Consistent marginals for the spin-½ Heisenberg bond-alternating chain with a Dzyaloshinskii–Moriya term

Each cell n ∈ ℤ has spins aₙ and bₙ of length ½ (ħ = 1), and

H = Σₙ [aₙ·bₙ + 2 bₙ·aₙ₊₁ + aᶻₙbˣₙ − aˣₙbᶻₙ].

Bound the ground-state energy per cell, e, by requiring a cluster's density matrix to look translation invariant.

Gaps and percentages come from the printed, rounded numbers, unless stated otherwise.

On the consecutive sites a₁, b₁, a₂, b₂, a₃, b₃ (written a₁…b₃), sharing each term equally among its copies gives

K = (1/3) (a₁·b₁ + a₂·b₂ + a₃·b₃ + aᶻ₁bˣ₁ − aˣ₁bᶻ₁ + aᶻ₂bˣ₂ − aˣ₂bᶻ₂ + aᶻ₃bˣ₃ − aˣ₃bᶻ₃) + b₁·a₂ + b₂·a₃,

whose translates add up to H. The lowest of the 64 levels of K is −1.6354. So e ≥ −1.6354 (bounds are verified and rounded outwards). Averaged over translations, the true state has the same reduced density matrix (marginal) on a₁…b₂ and a₂…b₃, and minimizing ⟨K⟩ under that condition raises the bound to −1.6182. To see what matters, each row below requires one more operator to have the same mean on all its copies in the cluster. Each was picked for its gain and simplicity, from up to 13 tried at that step.

operator | copies' means in the previous optimal density matrix | e ≥ | part of the full gain so far
aₙ·bₙ | −0.23, −0.15, −0.23 | −1.6276 | 45%
aᶻₙbˣₙ − aˣₙbᶻₙ | −0.156, −0.080, −0.156 | −1.6182 | 100%

The multipliers of these conditions add terms that cancel between translates. Rounded, they give the certificate

K′ = 0.2 a₁·b₁ + 0.6 a₂·b₂ + 0.2 a₃·b₃ + b₁·a₂ + b₂·a₃ + 0.2 (aᶻ₁bˣ₁ − aˣ₁bᶻ₁) + 0.6 (aᶻ₂bˣ₂ − aˣ₂bᶻ₂) + 0.2 (aᶻ₃bˣ₃ − aˣ₃bᶻ₃).

The lowest of the 64 levels of K′ is −1.6183. So e ≥ −1.6183. The last row's −1.6182 uses the multipliers before rounding, in a separate certificate.

On a₁…a₄, equal shares give −1.6349, and equal marginals on a₁…a₃ and a₂…a₄ give −1.6005.

operator | copies' means in the previous optimal density matrix | e ≥ | part of the full gain so far | lost if only this row is dropped (from unrounded values)
bₙ·aₙ₊₁ | −0.59, −0.68, −0.72 | −1.6106 | 71% | 48%
aₙ·bₙ | −0.188, −0.110, −0.182 | −1.6049 | 87% | 20%
aᶻₙbˣₙ − aˣₙbᶻₙ | −0.123, −0.068, −0.115 | −1.6005 | 100% | 13%

Rounded, the multipliers of these conditions give

K″ = 0.2 a₁·b₁ + 0.5 a₂·b₂ + 0.3 a₃·b₃ + 0.9 b₁·a₂ + b₂·a₃ + 0.1 b₃·a₄ + 0.2 (aᶻ₁bˣ₁ − aˣ₁bᶻ₁) + 0.5 (aᶻ₂bˣ₂ − aˣ₂bᶻ₂) + 0.3 (aᶻ₃bˣ₃ − aˣ₃bᶻ₃).

The lowest of the 128 levels of K″ is −1.6009. So e ≥ −1.6009. The last row's −1.6005 uses the multipliers before rounding, in a separate certificate.

Matrix-product states of bond dimension χ give e ≤ −1.531 (χ = 2), −1.5928 (χ = 4) and −1.5933 (χ = 8 to 32). The best product state found has −0.8536, so the correlation energy is about 0.7397. The table's three lower bounds impose no condition, equal means for the terms of H, and equal marginals. The gap from the third to −1.5933 is given relative to the correlation energy.

best cluster tried of each length | states | no condition | terms of H | marginals | gap | time
a₁b₁a₂ | 8 | −1.698 | −1.698 | −1.698 | 14% | 0.01 s
a₁…b₂ | 16 | −1.698 | −1.698 | −1.698 | 14% | 0.01 s
a₁…a₃ | 32 | −1.654 | −1.6182 | −1.6182 | 3.4% | 0.02 s
a₁…b₃ | 64 | −1.6354 | −1.6182 | −1.6182 | 3.4% | 0.06 s
a₁…a₄ | 128 | −1.6349 | −1.6005 | −1.6005 | 0.97% | 0.4 s
a₁…b₄ | 256 | −1.6181 | −1.6005 | −1.6005 | 0.97% | 3 s

Hence −1.6005 ≤ e ≤ −1.5933. The lower bound comes from the marginals on a₁…a₄, by a separate certificate that is not printed. On a₁…b₄, operators outside H add nothing to the digits of −1.6005.

uncertified mean | optimum on 6 spins | on 8 | trial state
aₙ·bₙ | −0.181 | −0.149 | −0.127
bₙ·aₙ₊₁ | −0.662 | −0.679 | −0.693
aᶻₙbˣₙ − aˣₙbᶻₙ | −0.113 | −0.094 | −0.080

The optimum has entropy under 0.01 bits on a₁…b₃ but 1.82 on a₁…b₂, a drop that no translation-invariant state can have. On a₁…b₄ the drop is 1.9 bits.

With coefficient g on O = aᶻₙbˣₙ − aˣₙbᶻₙ, equal marginals within a₁…a₄ and freshly optimized trial states with χ ≤ 16 give:

g | e ≥ | e ≤ | product state | gap | ⟨O⟩ at the optimum | in the trial state
0.25 | −1.5586 | −1.5562 | −0.7577 | 0.30% | −0.021 | −0.019
0.5 | −1.5667 | −1.5635 | −0.7795 | 0.41% | −0.043 | −0.039
1 | −1.6005 | −1.5933 | −0.8536 | 0.97% | −0.094 | −0.080
1.5 | −1.663 | −1.644 | −0.951 | 2.7% | −0.158 | −0.127
2 | −1.761 | −1.722 | −1.059 | 5.9% | −0.237 | −0.188